Delsarte–Yudin bounds for 54 axes on ℝP² with the Gaussian core exp(−40r²)

N = 54 undirected axes in ℝ³ act as classical particles. Two at an angle θ have the distance r = sin θ. The energy E sums exp(−40r²) over all 1431 pairs, and E₀ is its minimum.

Bounds are rounded outwards (lower ones down, upper ones up). Gaps come from the printed bounds.

With t = cos²θ, a pair has f(t) = exp(40t − 40). The zonal polynomials of ℝP² are P₁ = (3t − 1)/2, P₂ = (35t² − 30t + 3)/8, P₃ = (231t³ − 315t² + 105t − 5)/16, P₄ = (6435t⁴ − 12012t³ + 6930t² − 1260t + 35)/128, P₅ = (46189t⁵ − 109395t⁴ + 90090t³ − 30030t² + 3465t − 63)/256, … By the addition theorem, each structure factor S_k = 1 + (1/27) Σ_pairs P_k(t) is a sum of squares. For h = Σ c_k P_k,
E = 1458 c₀ − 27 h(1) + Σ_pairs (f − h) + 27 Σ_(k≥1) c_k S_k,
so E₀ ≥ 1458 c₀ − 27 h(1) if h ≤ f and c₁, c₂, … ≥ 0.

Where should h touch f? The uniform moments are ⟨t^j⟩ = 1/3, 1/5, 1/7, 1/9, 1/11, 1/13, 1/15, 1/17, 1/19, … If S₁ to S_m vanished, a particle's 53 partners would have Σ t^j = 54⟨t^j⟩ − 1 = 17, 49/5, 47/7, 5, 43/11, 41/13, 13/5, 37/17, 35/19, … up to j = m. Rule m, the Gauss or Radau quadrature for these sums, puts w partners at each root t of a polynomial. As f's derivatives are nonnegative, its Hermite interpolant there is an h ≤ f. Each has c_k ≥ 0, and proves E₀ ≥ 27 Σ w f. The last column is the rule's own 1 + Σ w P_(m+1)(t), which no real configuration can make negative. All entries are calculated from the unrounded t and w.
m | polynomial | t (w) | f(t) | lower bound | S_(m+1)
1 | 53t − 17 | 0.321 (53) | 1.586×10⁻¹² | 2×10⁻⁹ | −19
2 | t(85t − 49) | 0 (23.51), 0.576 (29.49) | 4.2×10⁻¹⁸, 4.391×10⁻⁸ | 3×10⁻⁵ | −15
3 | 140t² − 115t + 11 | 0.111 (34.44), 0.711 (18.56) | 3.5×10⁻¹⁶, 9.504×10⁻⁶ | 0.004 | −13
4 | t(231t² − 245t + 50) | 0 (14.98), 0.276 (25.23), 0.785 (12.8) | 4.2×10⁻¹⁸, 2.627×10⁻¹³, 0.0001827 | 0.063 | −11
5 | 3003t³ − 3885t² + 1225t − 55 | 0.054 (24.53), 0.413 (18.98), 0.827 (9.49) | 3.6×10⁻¹⁷, 6.243×10⁻¹¹, 0.001007 | 0.258 | −8.8
6 | t(1573t³ − 2387t² + 1015t − 105) | 0 (10.87), 0.153 (19.88), 0.512 (14.71), 0.852 (7.53) | 4.2×10⁻¹⁸, 1.9×10⁻¹⁵, 3.378×10⁻⁹, 0.002714 | 0.552 | −6.7
7 | 9295t⁴ − 16016t³ + 8470t² − 1400t + 35 | 0.030 (18.57), 0.249 (16.17), 0.578 (11.82), 0.865 (6.44) | 1.4×10⁻¹⁷, 8.973×10⁻¹⁴, 4.757×10⁻⁸, 0.004597 | 0.799 | −4.0
8 | t(12155t⁴ − 22880t³ + 14014t² − 3080t + 175) | 0 (8.02), 0.086 (15.38), 0.315 (13.39), 0.611 (10.19), 0.870 (6.01) | 4.2×10⁻¹⁸, 1.3×10⁻¹⁶, 1.273×10⁻¹², 1.741×10⁻⁷, 0.005578 | 0.905 | 0.61
At m = 9, 46189t⁵ − 85085t⁴ + 50050t³ − 10010t² + 385t + 7 has a root outside (0, 1). Rule 8 has S₁₀ = 11, S₁₁ = −4.3, S₁₂ = −0.099, S₁₃ = 0.27, S₁₄ = 0.51.

Rule 8 violates S₁₁ ≥ 0. Linear programs go further, with h ≤ f proved in interval arithmetic.
degree | k > 8 held at S_k ≈ 0 | nearest shells t (w) with w ≥ 0.01, uncertified | lower bound | next S_k ≤ −0.002 (k ≤ 26) | seconds
11 | 11 | 0.325 (12.76), 0.614 (10), 0.871 (5.98) | 0.912 | S₁₂ = −4.6 | 0.07
12 | 11, 12 | 0.355 (10.24), 0.62 (9.59), 0.871 (5.93) | 0.922 | S₁₃ = −4.5 | 0.06
13 | 11, 12, 13 | 0.431 (5.35), 0.629 (8.74), 0.872 (5.87) | 0.933 | S₁₄ = −3.9 | 0.04
14 | 11, 12, 13, 14 | 0.509 (4.69), 0.643 (7.14), 0.872 (5.81) | 0.943 | S₁₅ = −2.8 | 0.05
26 | 11, 12, 13, 14, 15, 16, 19, 22, 23, 24, 25 | 0.56 (5.98), 0.663 (4.84), 0.873 (5.76) | 0.9513 | – | 0.1

The best of 1000 numerical descents has, numerically, the point group C2h, 30 kinds of site and the Delaunay coordinations 5 (×7), 6 (×46), 7 (×1), with t from 6×10⁻⁷ to 0.896. Its verified energy gives 0.9513 ≤ E₀ ≤ 1.0509. Relative to the upper bound, the gap is 100% at degree 1, 100% at 2, 100% at 3, 94% at 4, 75% at 5, 47% at 6, 24% at 7, 14% at 8, 13% at 11, 12% at 12, 11% at 13, 10% at 14 and 9.5% at 26.

Of the remaining gap of 0.0996, Σ (f − h) supplies 56.7% (all shares are uncertified, and from unrounded values). Here the trial's pairs are assigned to the relaxed optimum's nearest shell in t, for the first 7 of 10:
r | partners, relaxed | partners, trial | share of gap
0.357 | 5.76 | 5.81 | 54.7%
0.580 | 4.84 | 5.37 | 1.8%
0.663 | 5.98 | 5.56 | 0.2%
0.798 | 3.00 | 3.26 | under 0.1%
0.821 | 6.17 | 6.04 | under 0.1%
0.884 | 5.47 | 5.04 | under 0.1%
0.941 | 4.10 | 4.85 | under 0.1%
The S_k supply 43.3%, with 16.4% from those that the next table leaves out. Forbidding P_k at degree 26 adds the last column to the relative gap. A 0 means zero within the solvers' tolerance.
k | c_k | relaxed S_k | trial S_k | share of gap | loss
1 | 0.0146 | 0 | 0.0026 | 1.0% | 91%
2 | 0.0227 | 0 | 0.0033 | 2.0% | 91%
6 | 0.0118 | 0 | 0.019 | 6.0% | 56%
7 | 0.00566 | 0 | 0.022 | 3.4% | 33%
8 | 0.00164 | 0 | 0.13 | 5.6% | 13%
9 | 0 | 2.6 | 2.8 | 0% | 0
10 | 0 | 5.7 | 4.9 | 0% | 0
11 | 0.000591 | 0 | 0.17 | 2.7% | 2.6%
12 | 0.000992 | 0 | 0.23 | 6.2% | 2.3%

No slack term can exceed the gap, so a ground state has every r ≥ 0.21 (by interval bounds on the last f − h; the trial's least is 0.323) and S₁ ≤ 0.0996/(27c₁) ≤ 0.26.